Bose–Bose mixture on the three-dimensional Lieb lattice at filling 1 + 1

Each site of the infinite three-dimensional Lieb lattice (A sites at the corners of cubes and B sites on their edges) holds any number of bosons a and b, with n = n_a + n_b. An A site (1/4 of all) has 6 neighbours, and a B site has 2 neighbours.
H = −Σ_⟨ij⟩ K_ij + Σ u_i, with K_ij = a_i†a_j + b_i†b_j + h.c. and u = n_a(n_a − 1) + n_b(n_b − 1) + n_a n_b.
Bound e, the lowest energy per site at mean density ⟨n_a⟩ = 1 and ⟨n_b⟩ = 1.

Bounds and percentage ranges are rounded outwards (lower ends down, upper ends up). Gaps and other percentages come from the printed numbers.

Anderson's bound writes H as a sum of overlapping cluster Hamiltonians h, each at least its lowest level. A chemical potential handles the density: replacing u by v = u + 0.7n shifts e by 1.4. Each h conserves N = Σ n, so small N can be diagonalized (levels at or near the minimum are rounded down, to certified floors). For the tail of large N, h is bounded by a sum of one-site floors, since ±K_ij ≤ n_i + n_j, and minimizing over the composition gives u ≥ ¾n² − n.
A bond, from A to B, has h = −K₁₂ + (1/6)v₁ + ½v₂. For N = 0…8 the lowest levels, with their (N_a, N_b), are 0, −0.773 (1, 0), −1.407 (1, 1), −1.785 (2, 1), −2.0341 (2, 2), −2.032 (3, 2), −1.904 (3, 3), −1.527 (4, 3), −1.024 (4, 4). For whole n the floor is 0.125n² − 1.05n ≥ 0.6n − 5.425 on A and 0.375n² − 1.15n ≥ 0.6n − 2 on B, so h ≥ 0.6N − 7.425, which is at least −2.025 from N = 9 on. So e ≥ −1.4 + 3/2 × (−2.0341) ≥ −4.452.

Trial states bound e from above. The best Gutzwiller product of one-site states that was found has probabilities P(0), P(1), … ≈ 0.018, 0.112, 0.257, 0.298, 0.200, 0.085, 0.024, 0.005, 0.001, <0.001, … with |⟨a⟩| = 1.19 and |⟨b⟩| = 1.19 on A, and 0.103, 0.346, 0.354, 0.157, 0.035, 0.005, <0.001, … with |⟨a⟩| = 0.90 and |⟨b⟩| = 0.90 on B. From its unrounded amplitudes, on-site energy 2.511 and hopping −6.405 give e ≤ −3.894. Products of clusters of 2 and 1 sites, holding 1/6 of the bonds, give −3.902.

In the table, a cluster's bonds first have equal weights within a class, each with its share of its ends. Then each u, n_a, n_b and bond gets its own weight. The chemical potential is optimized for every entry. Sectors up to the listed N are certified one by one, on symmetric states, which hold the lowest level by Perron–Frobenius. Gaps from the reweighted bounds to −3.902 are relative to T = 6.40, the size of the hopping energy in the cluster product.
clusters | sites | N ≤ | states in the largest sector | e ≥ (equal) | e ≥ (reweighted) | gap | seconds
bonds | 2 | 18 | 100 | −4.450 | −4.450 | 8.6% | 1
pairs of adjacent bonds | 3, 3 | 17 | 1250 | −4.290 | −4.241 | 5.3% | 14

Once averaged over the lattice's symmetries, a state has the same ⟨n⟩, ⟨u⟩ and ⟨K⟩ throughout each class, and reweighting exploits that. The optimum of the equally weighted pairs of adjacent bonds has these uncertified averages:
part | averages | its best share of the class's u or K
α: 1 A site of degree 2 | ⟨n⟩ = 2.82, ⟨u⟩ = 4.32 | 0.01
β: 2 B sites of degree 1 | ⟨n⟩ = 1.59, ⟨u⟩ = 1.16 | <0.01
2 bonds α–β | ⟨K⟩ = 4.14 | <0.01
γ: 1 B site of degree 2 | ⟨n⟩ = 1.76, ⟨u⟩ = 1.58 | 1.00
δ: 2 A sites of degree 1 | ⟨n⟩ = 3.12, ⟨u⟩ = 5.43 | 0.99
2 bonds γ–δ | ⟨K⟩ = 4.57 | 1.00
After reweighting, and leaving out any cluster whose bonds get almost no weight, ⟨u⟩ = 4.94 on A sites, ⟨u⟩ = 1.41 on B sites and ⟨K⟩ = 4.35 on bonds. Leaving the weights of n, of u or of the bonds unoptimized gives −4.258, −4.279 or −4.276. With all weights free, also making equivalent sites agree on every P(n) up to n = 5 adds nothing visible. Thus −4.241 ≤ e ≤ −3.902, and the Gutzwiller bound is too high by 0.12% to 5.5% of T.

With the hopping scaled by s, using reweighted bonds:
s | e ≥ | Gutzwiller e ≤
1/4 | 0.175 | 0.518
1/2 | −1.256 | −0.813
3/4 | −2.824 | −2.317
5/4 | −6.107 | −5.512
3/2 | −7.783 | −7.156
2 | −11.169 | −10.493
As e is concave in s, the true hopping energy at s = 1 is at least (−11.169 + 3.902)/1 = −7.267 and at most (−3.902 − 0.175)/0.75 = −5.436.